Do the charges −1, −0.95 and 1.1 bind at masses 1, 0.8 and 0.1?

In the 3D continuum (ħ = 1), three particles with masses 1, 0.8 and 0.1 and charges −1, −0.95 and 1.1 have
H = p₁²/2 + 5p₂²/8 + 5p₃² + 0.95/r₁₂ − 1.1/r₁₃ − 1.045/r₂₃.
E is the bottom of the spectrum at zero total momentum.

Final and intermediate bounds are rounded outwards (lower ones down, upper ones up), with their coefficients rounded in the safe direction. Percentages come from the printed numbers.

1. The threshold. The atom 13 has reduced mass 1/11 and energy −0.055 and the atom 23 has reduced mass 4/45 and energy −43681/900000, so binding means E < −0.055. Far away, particle 2 feels −0.095/r, which guarantees some binding but not how much.

2. One exponential. Any state's mean energy bounds E from above. Put r₁₂ = x + y, r₁₃ = x + z, r₂₃ = y + z, with volume r₁₂r₁₃r₂₃ dx dy dz. For the weight exp(−αx − βy − γz), let Π = αβγ. In units of 1/Π³, the overlap (the integral of 1) is 2(α + β + γ)(αβ + αγ + βγ) − 4Π, and the integral of 1/r₁₂ is 2α²β² + (α + β + γ)Π. By parts, ψ = e^(−F) has ⟨p²⟩ = ⟨∇²F⟩/2. Between two exponentials with exponents a, b and a′, b′ at a particle, its p² gives (a + b)(a′ + b′) − (ab′ + a′b)(1 − cos θ), with θ the angle there, and the integral of 1 − cos θ₁ is 4α²(β + γ). Take ψ = exp(−r₁₂/2 − 4r₁₃ − r₂₃/2).
ψ² has (α, β, γ) = (9, 2, 9), Π = 162 and overlap 2·20·117 − 4·162 = 4032. 1/r₁₂ gives 2·18² + 3240 = 3888, 1/r₁₃ gives 2·81² + 3240 = 16362 and 1/r₂₃ gives 2·18² + 3240 = 3888.
Then p₁² gives (1/2)·3888 + 4·16362 = 67392, p₂² gives (1/2)·3888 + (1/2)·3888 = 3888 and p₃² gives 4·16362 + (1/2)·3888 = 67392. The kinetic energy is (1/2)·67392 + (5/8)·3888 + 5·67392 = 373086 and the net attraction is −0.95·3888 + 1.1·16362 + 1.045·3888 = 18367.56.
Multiplying the exponents by λ gives ⟨H⟩ ≤ 92.5313λ² − 4.55544λ. At λ ≈ 0.02462, E ≤ −4.55544²/(4·92.5313) ≤ −0.056067. That is 1.9% below −0.055.

3. Two exponentials. Take ψ = φ + 0.9χ, with φ = exp(−r₁₂ − 9r₁₃ − 2r₂₃) and χ = exp(−r₁₂ − 3r₁₃ − 9r₂₃).
φ² has (α, β, γ) = (20, 6, 22), Π = 2640 and overlap 2·48·692 − 4·2640 = 55872. 1/r₁₂ gives 2·120² + 126720 = 155520, 1/r₁₃ gives 2·440² + 126720 = 513920 and 1/r₂₃ gives 2·132² + 126720 = 161568.
Then p₁² gives 155520 + 9·513920 = 4780800, p₂² gives 155520 + 2·161568 = 478656 and p₃² gives 9·513920 + 2·161568 = 4948416. The kinetic energy is (1/2)·4780800 + (5/8)·478656 + 5·4948416 = 27431640 and the net attraction is −0.95·155520 + 1.1·513920 + 1.045·161568 = 586406.56.
φχ has (α, β, γ) = (14, 13, 23), Π = 4186 and overlap 2·50·803 − 4·4186 = 63556. 1/r₁₂ gives 2·182² + 209300 = 275548, 1/r₁₃ gives 2·322² + 209300 = 416668 and 1/r₂₃ gives 2·299² + 209300 = 388102. The three 1 − cos θ give 28224, 25012 and 57132.
Then p₁² gives 40·63556 − 12·28224 = 2203552, p₂² gives 30·63556 − 11·25012 = 1631548 and p₃² gives 132·63556 − 87·57132 = 3418908. The kinetic energy is (1/2)·2203552 + (5/8)·1631548 + 5·3418908 = 38432067/2 and the net attraction is −0.95·275548 + 1.1·416668 + 1.045·388102 = 602130.79.
χ² has (α, β, γ) = (8, 20, 24), Π = 3840 and overlap 2·52·832 − 4·3840 = 71168. 1/r₁₂ gives 2·160² + 199680 = 250880, 1/r₁₃ gives 2·192² + 199680 = 273408 and 1/r₂₃ gives 2·480² + 199680 = 660480.
Then p₁² gives 250880 + 3·273408 = 1071104, p₂² gives 250880 + 9·660480 = 6195200 and p₃² gives 3·273408 + 9·660480 = 6764544. The kinetic energy is (1/2)·1071104 + (5/8)·6195200 + 5·6764544 = 38230272 and the net attraction is −0.95·250880 + 1.1·273408 + 1.045·660480 = 752614.4.
Relative to φ², the other two have the weights 1.8·(1320/2093)³ ≈ 0.45153000 and 0.81·(11/16)³ ≈ 0.26321045. The sums are about 103301.60 for the norm, 46170863 for the kinetic energy and 1056382.7 for the attraction.
Multiplying the exponents by λ gives ⟨H⟩ ≤ 446.953λ² − 10.2261λ. At λ ≈ 0.01144, E ≤ −10.2261²/(4·446.953) ≤ −0.058492.

Result: E ≤ −0.058492. The system is bound by at least 0.058492 − 0.055 = 0.003492, or about 6.3% of the atom's binding energy. A large basis gives −0.062136 (uncertified), so the proof finds about 49% of the binding.
Step 3's state has ⟨1/r₁₂⟩ ≤ 0.0384, ⟨1/r₁₃⟩ ≈ 0.0857 and ⟨1/r₂₃⟩ ≈ 0.0566. So it stays below −0.055 while the coefficient of 1/r₁₂ is under 0.95 + 0.003492/0.0384 ≥ 1.040.

Second case. Three particles with masses 1, 0.8 and 0.1 and charges −1, −1.05 and 1.1 have
H = p₁²/2 + 5p₂²/8 + 5p₃² + 1.05/r₁₂ − 1.1/r₁₃ − 1.155/r₂₃.

1. The threshold. The atom 13 has reduced mass 1/11 and energy −0.055 and the atom 23 has reduced mass 4/45 and energy −0.05929, so binding means E < −0.05929. Far away, particle 1 feels −1/(20r), which guarantees some binding but not how much.

2. One exponential. Take ψ = exp(−r₁₂/2 − r₁₃/2 − 6r₂₃).
ψ² has (α, β, γ) = (2, 13, 13), Π = 338 and overlap 2·28·221 − 4·338 = 11024. 1/r₁₂ gives 2·26² + 9464 = 10816, 1/r₁₃ gives 2·26² + 9464 = 10816 and 1/r₂₃ gives 2·169² + 9464 = 66586.
Then p₁² gives (1/2)·10816 + (1/2)·10816 = 10816, p₂² gives (1/2)·10816 + 6·66586 = 404924 and p₃² gives (1/2)·10816 + 6·66586 = 404924. The kinetic energy is (1/2)·10816 + (5/8)·404924 + 5·404924 = 4566211/2 and the net attraction is −1.05·10816 + 1.1·10816 + 1.155·66586 = 77447.63.
Multiplying the exponents by λ gives ⟨H⟩ ≤ 207.104λ² − 7.02536λ. At λ ≈ 0.01696, E ≤ −7.02536²/(4·207.104) ≤ −0.059578. That is 0.49% below −0.05929.

3. Two exponentials. Take ψ = φ + 0.9χ, with φ = exp(−r₁₂ − 9r₁₃ − 3r₂₃) and χ = exp(−r₁₂ − 2r₁₃ − 9r₂₃).
φ² has (α, β, γ) = (20, 8, 24), Π = 3840 and overlap 2·52·832 − 4·3840 = 71168. 1/r₁₂ gives 2·160² + 199680 = 250880, 1/r₁₃ gives 2·480² + 199680 = 660480 and 1/r₂₃ gives 2·192² + 199680 = 273408.
Then p₁² gives 250880 + 9·660480 = 6195200, p₂² gives 250880 + 3·273408 = 1071104 and p₃² gives 9·660480 + 3·273408 = 6764544. The kinetic energy is (1/2)·6195200 + (5/8)·1071104 + 5·6764544 = 37589760 and the net attraction is −1.05·250880 + 1.1·660480 + 1.155·273408 = 778890.24.
φχ has (α, β, γ) = (13, 14, 23), Π = 4186 and overlap 2·50·803 − 4·4186 = 63556. 1/r₁₂ gives 2·182² + 209300 = 275548, 1/r₁₃ gives 2·299² + 209300 = 388102 and 1/r₂₃ gives 2·322² + 209300 = 416668. The three 1 − cos θ give 25012, 28224 and 57132.
Then p₁² gives 30·63556 − 11·25012 = 1631548, p₂² gives 40·63556 − 12·28224 = 2203552 and p₃² gives 132·63556 − 87·57132 = 3418908. The kinetic energy is (1/2)·1631548 + (5/8)·2203552 + 5·3418908 = 19287534 and the net attraction is −1.05·275548 + 1.1·388102 + 1.155·416668 = 618838.34.
χ² has (α, β, γ) = (6, 20, 22), Π = 2640 and overlap 2·48·692 − 4·2640 = 55872. 1/r₁₂ gives 2·120² + 126720 = 155520, 1/r₁₃ gives 2·132² + 126720 = 161568 and 1/r₂₃ gives 2·440² + 126720 = 513920.
Then p₁² gives 155520 + 2·161568 = 478656, p₂² gives 155520 + 9·513920 = 4780800 and p₃² gives 2·161568 + 9·513920 = 4948416. The kinetic energy is (1/2)·478656 + (5/8)·4780800 + 5·4948416 = 27969408 and the net attraction is −1.05·155520 + 1.1·161568 + 1.155·513920 = 608006.4.
Relative to φ², the other two have the weights 1.8·(1920/2093)³ ≈ 1.389532 and 0.81·(16/11)³ ≈ 2.492682. The sums are about 298752 for the norm, 134109000 for the kinetic energy and 3154350 for the attraction.
Multiplying the exponents by λ gives ⟨H⟩ ≤ 448.898λ² − 10.5584λ. At λ ≈ 0.01176, E ≤ −10.5584²/(4·448.898) ≤ −0.062085.

Result: E ≤ −0.062085. The system is bound by at least 0.062085 − 0.05929 = 0.002795, or about 4.7% of the atom's binding energy. A large basis gives −0.066130 (uncertified), so the proof finds about 41% of the binding.
Step 3's state has ⟨1/r₁₂⟩ ≤ 0.0403, ⟨1/r₁₃⟩ ≈ 0.0631 and ⟨1/r₂₃⟩ ≈ 0.0840. So it stays below −0.05929 while the coefficient of 1/r₁₂ is under 1.05 + 0.002795/0.0403 ≥ 1.119.